Certified bond orders and charges of triafulvalene in the Hubbard model

The molecule is C₆H₄, with the SMILES C1=CC1=C1C=C1. Its six carbons, numbered in that order, have one π orbital each, and the seven bonds are 1–2–3–4–5–6, 1–3 and 4–6. The Hamiltonian is H = −t Σ hᵢⱼ + U Σ nᵢ↑nᵢ↓, where hᵢⱼ = Σσ (c†ᵢσ cⱼσ + h.c.) hops along a bond. Here t = 1 and U = 1.5, so energies are in units of t.

Consider the lowest state of this finite lattice model with six π electrons and total spin S = Sᶻ = 0, or the equal mixture if there are several. We bound its expectation values of 10 local operators X, such as h₁₂, n₃, n₁↑n₁↓ and S₁·S₂. A bond's order is ⟨hᵢⱼ⟩/2.

Bounds are rounded outwards (lower ones down, upper ones up). Ratios and percentages come from the printed numbers.

The Hückel levels are −2.414, −1.732, 0.414, 1 (twice) and 1.732, so six free electrons close a shell below a gap of 0.586. A Lanczos vector of spin 0 over 400 determinants shows that the lowest singlet has ⟨H⟩ ≤ −5.4816, against −5.1708 for the best determinant found, a correlation energy of 0.3108. So that singlet's ⟨X⟩ lies between the least and greatest values over all moments that obey its ceiling on ⟨H⟩, make ⟨A†B⟩ a positive semidefinite matrix, and have ⟨A†Z⟩ = 0 for Z = Σnᵢ − 6 and the total Sᶻ and S⁺. They are also invariant under spin rotations and the eight permutations of the atoms that preserve H. A and B run over 1, cᵢσ, nᵢ, nᵢ↑nᵢ↓, cᵢ↑cᵢ↓ and the spins Sᵢ and the families below, together with adjoints, spin-rotated images and i ↔ j.

level | added | moments | ⟨H⟩ ≥ | room under the ceiling | room/correlation energy | seconds for all X
1 | nᵢ↓cᵢ↑ on the 6 atoms | 48 | −5.8440 | 0.3624 | 117% | 1.8
2 | Sᶻᵢcⱼ↑ + S⁻ᵢcⱼ↓ on the 7 bonds; Sᶻᵢcₖ↑ + S⁻ᵢcₖ↓ on the 4 pairs i, k two bonds apart | 111 | −5.5145 | 0.0329 | 11% | 3.4
3 | c†ⱼ↓cᵢ↑cᵢ↓ on the 7 bonds; nᵢcⱼ↑ on the 7 bonds; c†ᵢσ cⱼσ′ and cᵢσ cⱼσ′ on the 7 bonds | 253 | −5.4835 | 0.0019 | 0.61% | 11
4 | stationarity conditions, ⟨[H, A†B]⟩ = 0, true of any eigenstate, for A and B of the form cᵢ↑ or nᵢ↓cᵢ↑ | 253 | −5.4832 | 0.0016 | 0.51% | 11

Each end of each interval on ⟨X⟩ has its own verified certificate.

X | free electrons | level 1 | level 2 | level 3 | level 4 | symmetry-averaged trial state
h₁₂ | 1.789 | [0.59, 1.84] | [1.50, 1.77] | [1.6662, 1.7206] | [1.6851, 1.7038] | 1.6986
h₁₃ | 0.577 | [0.42, 1.14] | [0.497, 0.652] | [0.5338, 0.5663] | [0.5453, 0.5565] | 0.5485
h₃₄ | 1.577 | [0.42, 1.77] | [1.38, 1.67] | [1.5390, 1.6001] | [1.5605, 1.5756] | 1.5715
h₁₂ − h₁₃ | 1.212 | [−0.53, 1.38] | [0.86, 1.26] | [1.1037, 1.1829] | [1.1288, 1.1584] | 1.1501
n₁ | 0.894 | [0.85, 1.11] | [0.893, 0.949] | [0.9107, 0.9230] | [0.9162, 0.9180] | 0.9166
n₃ | 1.211 | [0.78, 1.29] | [1.102, 1.214] | [1.1540, 1.1785] | [1.1641, 1.1675] | 1.1668
n₁↑n₁↓ | 0.200 | [0.049, 0.197] | [0.109, 0.160] | [0.1299, 0.1424] | [0.1360, 0.1369] | 0.1364
n₃↑n₃↓ | 0.367 | [0.03, 0.39] | [0.228, 0.330] | [0.2750, 0.2983] | [0.2849, 0.2888] | 0.2875
S₁·S₂ | −0.300 | [−0.67, 0.67] | [−0.473, −0.377] | [−0.4306, −0.4090] | [−0.4204, −0.4178] | −0.4195
S₁·S₃ | −0.031 | [−0.64, 0.64] | [−0.065, −0.016] | [−0.0285, −0.0221] | [−0.0265, −0.0238] | −0.0245

Level 1 proves that the interaction lowers ⟨n₁↑n₁↓⟩. Level 2 proves that bond 1–2 has a higher order than 1–3, that the interaction lowers ⟨S₁·S₂⟩, that atom 3 has a negative π charge and that atom 1 has a positive π charge. Subtracting level 4's intervals of h₁₂ and h₁₃ would give [1.1286, 1.1585], about the same as bounding the difference itself.

A worse trial state raises the ceiling. At level 3 the interval for h₁₃ then grows like this:

ceiling raised by | room | interval | width/√room
0 | 0.0019 | [0.5338, 0.5663] | 0.75
0.002 | 0.0039 | [0.5266, 0.5735] | 0.75
0.006 | 0.0079 | [0.5164, 0.5836] | 0.76
0.03 | 0.0319 | [0.4813, 0.6188] | 0.77

From the first row to the third, the width goes as the room to the power 0.51, near the ½ expected if the least energy at fixed ⟨X⟩ is quadratic in ⟨X⟩.